Adsorbed layer on the triangular lattice, with V₁, V₂ and V₄

The infinite triangular lattice consists of the integer points (x, y), with metric R² = x² + xy + y². Each site has an occupation n = 0 or 1, and H = Σ V nᵢnⱼ, counting each pair once, with couplings labelled by symmetry class. The particles model adatoms on the fcc hollow sites of a (111) face, ignoring any lower symmetry of the substrate.

class | R² | example | pairs per site
1 | 1 | (0,0) to (1,0) | 3
2 | 3 | (0,0) to (1,1) | 3
4 | 7 | (0,0) to (2,1) | 6

Bound the least energy per site E₀ at each coverage θ from 0 to 1/3, for (V₁, V₂, V₄) = (4, 1, −2) and (10, 2, −1).

With spatial averages θ = ⟨n⟩ and P = ⟨nᵢnⱼ⟩, the energy per site is E = 3V₁P₁ + 3V₂P₂ + 6V₄P₄. An inequality that holds in every state of a small cluster can be averaged over all the cluster's symmetry images. That makes it a linear constraint on these moments in any configuration, periodic or not. Below, a, b, c, … are the values on a cluster's sites, in order, and brackets give the classes of their pairs. Coexisting domains of two structures attain the chord between their points (θ, E). Kanamori's method proves a chord to be E₀ by writing E minus the chord as a sum of nonnegative terms.

For (4, 1, −2), E = 12P₁ + 3P₂ − 12P₄. A search of periodic cells suggests these structures, with moments (θ, P₁, P₂, P₄):
I: the empty lattice; (0, 0, 0, 0); E = 0
II: particles only where 2x − y ≡ 0 mod 7 (7-site √7×√7 cell); (1/7, 0, 0, 1/14); E = −6/7
III: particles only where 2x − y ≡ 0, 2 mod 7 (7-site √7×√7 cell); (2/7, 1/21, 1/21, 1/6); E = −9/7
IV: particles only where 2x − y ≡ 0, 1, 4 mod 7 (7-site √7×√7 cell); (3/7, 1/7, 1/7, 2/7); E = −9/7

On the triangle a (0,0), b (2,1), c (1,2) [bc in class 1; ab, ac in 4], the integer N = b+c−a has ⟨N⟩ = θ and ⟨N²⟩ = 3θ + 2P₁ − 4P₄, so N(N−1) ≥ 0 gives L₁ = θ + P₁ − 2P₄ ≥ 0.
Chord I–II is exact, as E + 6θ = 6L₁ + 6P₁ + 3P₂ ≥ 0.
On the 10-site cluster a (1,−1), b (2,−1), c (0,0), d (1,0), e (2,0), f (0,1), g (1,1), k (2,1), l (0,2), m (1,2), add these lines, whose means follow the arrows:
  −2(d + e + f + g) → −8θ
  2(ab + ac + ad + bd + cd + de + df + dg + eg + fg + gk + gl + gm + km + lm) + be + cf + ek + fl → 34P₁
  4(bc + kl) + 2ef + ae + af + em + fm → 14P₂
  −2(ak + al + bl + bm + ck + cm) → −12P₄
  bf + ce + el + fk − 2(bk + cl) → 0, in a further class 3, with R² = 4
Over 2¹⁰ states the least sum is −2, so L₂ = 1 − 4θ + 17P₁ + 7P₂ − 6P₄ ≥ 0.
Chord II–III is exact, as E − (−3θ − 3/7) = (33/7)L₁ + (3/7)L₂ ≥ 0.
On (1,0), (3,1), (0,2) [ac in 2; ab, bc in 4], (a−b+c)(a−b+c−1) ≥ 0 gives L₃ = θ + P₂ − 2P₄ ≥ 0.
On a cluster of 14 sites, optimized weights (not listed), checked on all 2¹⁴ states, give L₄ = 21 − 62θ + 135P₁ + 48P₂ − 72P₄ ≥ 0.
Chord III–IV is exact, as E + 9/7 = (183/49)L₁ + (3/49)L₃ + (3/49)L₄ ≥ 0.

So at chemical potential μ the ground state has θ = 1/7 for −6 < μ < −3 and θ = 2/7 for −3 < μ < 0. A linear program at fixed θ also bounds E₀, starting from the range that the one-site moment leaves each term alone (Fréchet's inequalities). The table gives its bound at the θ of II and III as larger clusters are admitted, and the worst gap there, relative to the 75/49 by which III beats a random arrangement with the same θ, which has E = 12/49.

θ | 1/7 | 2/7 | gap
each term alone (Fréchet) | −12/7 | −24/7 | 140%
plus L on ≤ 3 sites | −6/7 | −12/7 | 28%
plus L on ≤ 10 sites | −6/7 | −9/7 | 0
plus L on ≤ 14 sites | −6/7 | −9/7 | 0

For (10, 2, −1), E = 30P₁ + 6P₂ − 6P₄. The candidates are:
I: θ = 0, E = 0
II: θ = 1/7, E = −3/7
V: particles only at (0,0), with periods (2,0), (0,2) (4-site 2×2 cell); (1/4, 0, 0, 0); E = 0
VI: particles only at (0,0), (3,0), (1,1), (0,2), (2,2), (2,3), with periods (4,0), (0,4) (16-site 4×4 cell); (3/8, 1/16, 3/16, 3/16); E = 15/8

Chord I–II is exact, as E + 3θ = 3L₁ + 27P₁ + 6P₂ ≥ 0.
On a (2,−1), b (0,0), c (1,0), d (2,0), e (0,1), f (1,1), g (2,1), k (0,2), l (1,2), add:
  3(a + b) − 2(c + d + e + f + g + k + l) → −8θ
  5(fg + fk + fl + gl + kl) + 2(cd + ce + cf + df + dg + ef + ek) → 39P₁
  5gk + 3ab + 2(cg + ck + de + dl + el) − 3(af + bf) → 12P₂
  −3(ak + al + bg + bl) → −12P₄
  2(cl + dk + eg) − 3(ag + bk) → 0, in class 3
Over 2⁹ states the least sum is −2, so L₅ = 2 − 8θ + 39P₁ + 12P₂ − 12P₄ ≥ 0.
Chord II–V is exact, as E − (4θ − 1) = (1/2)L₅ + (21/2)P₁ ≥ 0.
On a cluster of 11 sites, optimized weights (not listed), checked on all 2¹¹ states, give L₆ = 5 − 20θ + 40P₁ + 8P₂ − 8P₄ ≥ 0.
Chord V–VI is exact, as E − (15θ − 15/4) = (3/4)L₆ ≥ 0.
So θ = 1/7 for −3 < μ < 4 and θ = 1/4 for 4 < μ < 15.

The searches whose results were kept took 2 s.